A one-dimensional mixture of three Bose gases and one Fermi gas with contact repulsion

Spinless particles fill an infinite line, with ħ = 1, total density 1 and pair potentials λc δ(x − x′). We bound the ground-state energy per particle, E, at λ = 0.05, 0.2, 0.5 and 2.

Species | Density | Mass | c with A | c with B | c with C | c with D
A (boson) | 0.1 | 1 | 4 | 3 | 3 | 4
B (boson) | 0.3 | 2 | 3 | 4 | 2 | 2
C (boson) | 0.3 | 1.25 | 3 | 2 | 4 | 2
D (fermion) | 0.3 | 1 | 4 | 2 | 2 | –

Bounds on E and e(γ) are rounded outwards (lower ones down, upper ones up). Gaps come from the printed numbers.

A Lieb–Liniger gas of density n, inverse mass μ and coupling g has the energy density μn³e(γ)/2, with γ = g/(μn). Here e rises from γ at weak coupling to π²/3, and is enclosed from its integral equation, at the unrounded γ. The lowest state of any symmetry is bosonic, so this is a lower bound for any set of species that share μ and g. Split H into such pieces, where the μ's of those that hold a species add to at most its 1/mass, and the g's of those that hold a pair to at most its λc. The pieces' energies add to a lower bound. Like fermions never meet, so their coupling counts as ∞.

λ | Piece | n | μ | g | γ | e(γ) ≥ | Energy
0.05 | ABCD | 1 | 0.14 | 0.1 | 0.714 | 0.4906 | 0.03434
0.05 | AB | 0.4 | 0.21 | 0.05 | 0.595 | 0.4230 | 0.00284
0.05 | AC | 0.4 | 0.39 | 0.05 | 0.321 | 0.2501 | 0.00312
0.05 | B | 0.3 | 0.15 | 0.05 | 1.11 | 0.6923 | 0.00140
0.05 | C | 0.3 | 0.27 | 0.05 | 0.617 | 0.4358 | 0.00159
0.05 | D | 0.3 | 0.86 | ∞ | ∞ | 3.289 | 0.03819
So E ≥ 0.0814. Unused coupling: AD 0.1.
0.2 | ABCD | 1 | 0.37 | 0.4 | 1.08 | 0.6782 | 0.1255
0.2 | AB | 0.4 | 0.1 | 0.2 | 5.00 | 1.768 | 0.0057
0.2 | AC | 0.4 | 0.27 | 0.2 | 1.85 | 0.9976 | 0.0086
0.2 | B | 0.3 | 0.03 | 0.2 | 22.2 | 2.773 | 0.0011
0.2 | C | 0.3 | 0.16 | 0.2 | 4.17 | 1.618 | 0.0035
0.2 | D | 0.3 | 0.63 | ∞ | ∞ | 3.289 | 0.0280
So E ≥ 0.172. Unused coupling: AD 0.4.
0.5 | ABCD | 1 | 0.5 | 1 | 2.00 | 1.050 | 0.2625
0.5 | AC | 0.4 | 0.23 | 0.5 | 5.43 | 1.837 | 0.0135
0.5 | AD | 0.4 | 0.16 | 0.5 | 7.81 | 2.128 | 0.0109
0.5 | C | 0.3 | 0.07 | 0.5 | 23.8 | 2.803 | 0.0026
0.5 | D | 0.3 | 0.34 | ∞ | ∞ | 3.289 | 0.0151
So E ≥ 0.304. Unused coupling: AB 0.5, AD 0.5, BB 1.
2 | ABCD | 1 | 0.5 | 3.73 | 7.46 | 2.092 | 0.5230
2 | ACD | 0.7 | 0.1 | 0.27 | 3.86 | 1.554 | 0.0267
2 | AC | 0.4 | 0.197 | 2 | 25.4 | 2.829 | 0.0178
2 | AD | 0.4 | 0.2 | 2 | 25.0 | 2.823 | 0.0181
2 | C | 0.3 | 0.003 | 2 | 2220 | 3.283 | 0.0001
2 | D | 0.3 | 0.2 | ∞ | ∞ | 3.289 | 0.0089
So E ≥ 0.594. Unused coupling: AB 2.27, AD 2, BB 4.27, BC 0.27, BD 0.27.

From above, a group of species shares one Lieb–Liniger wavefunction, with μ averaged over its particles and g over its pairs. Groups that overlap are independent, and add the mean field λc n n′ for each two of their species. Separate domains divide the line; n is then the density inside one, and its energy is weighted by its share.

λ | Group | Domain (share) | n | μ | g | γ | e(γ) ≤ | Energy
0.05 | ABC | 1 (1) | 0.7 | 0.7 | 37/245 | 0.308 | 0.2418 | 0.02903
0.05 | D | 1 (1) | 0.3 | 1 | ∞ | ∞ | 3.290 | 0.04442
Mean field adds 0.02400, so E ≤ 0.0975.
0.2 | ABC | 1 (1) | 0.7 | 0.7 | 148/245 | 1.23 | 0.7482 | 0.0898
0.2 | D | 1 (1) | 0.3 | 1 | ∞ | ∞ | 3.290 | 0.0444
Mean field adds 0.0960, so E ≤ 0.231.
0.5 | A | 1 (0.11) | 10/11 | 1 | 2 | 2.20 | 1.118 | 0.0462
0.5 | BC | 2 (0.89) | 60/89 | 0.65 | 1.5 | 3.42 | 1.458 | 0.1292
0.5 | D | 2 (0.89) | 30/89 | 1 | ∞ | ∞ | 3.290 | 0.0561
Mean field adds 0.2022, so E ≤ 0.434.
2 | ABC | 1 (0.63) | 10/9 | 0.7 | 296/49 | 7.77 | 2.124 | 0.6424
2 | D | 2 (0.37) | 30/37 | 1 | ∞ | ∞ | 3.290 | 0.3244
So E ≤ 0.967.

Method | λ = 0.05 | λ = 0.2 | λ = 0.5 | λ = 2
E ≥, pieces of one species (0.03 s per λ) | 0.0562 | 0.073 | 0.086 | 0.098
E ≥, pieces of up to two species (0.1 s) | 0.0712 | 0.132 | 0.209 | 0.319
E ≥, pieces of up to three species (0.2 s) | 0.0794 | 0.162 | 0.271 | 0.485
E ≥, pieces of up to four species (0.2 s) | 0.0814 | 0.172 | 0.304 | 0.594
E ≤, all independent | 0.0983 | 0.242 | 0.507 | 1.779
E ≤, one group | 1.2995 | 1.300 | 1.300 | 1.300
E ≤, all apart | 0.2233 | 0.437 | 0.662 | 1.014
E ≤, best grouping | 0.0975 | 0.231 | 0.434 | 0.967
best gap/upper bound | 17% | 26% | 30% | 39%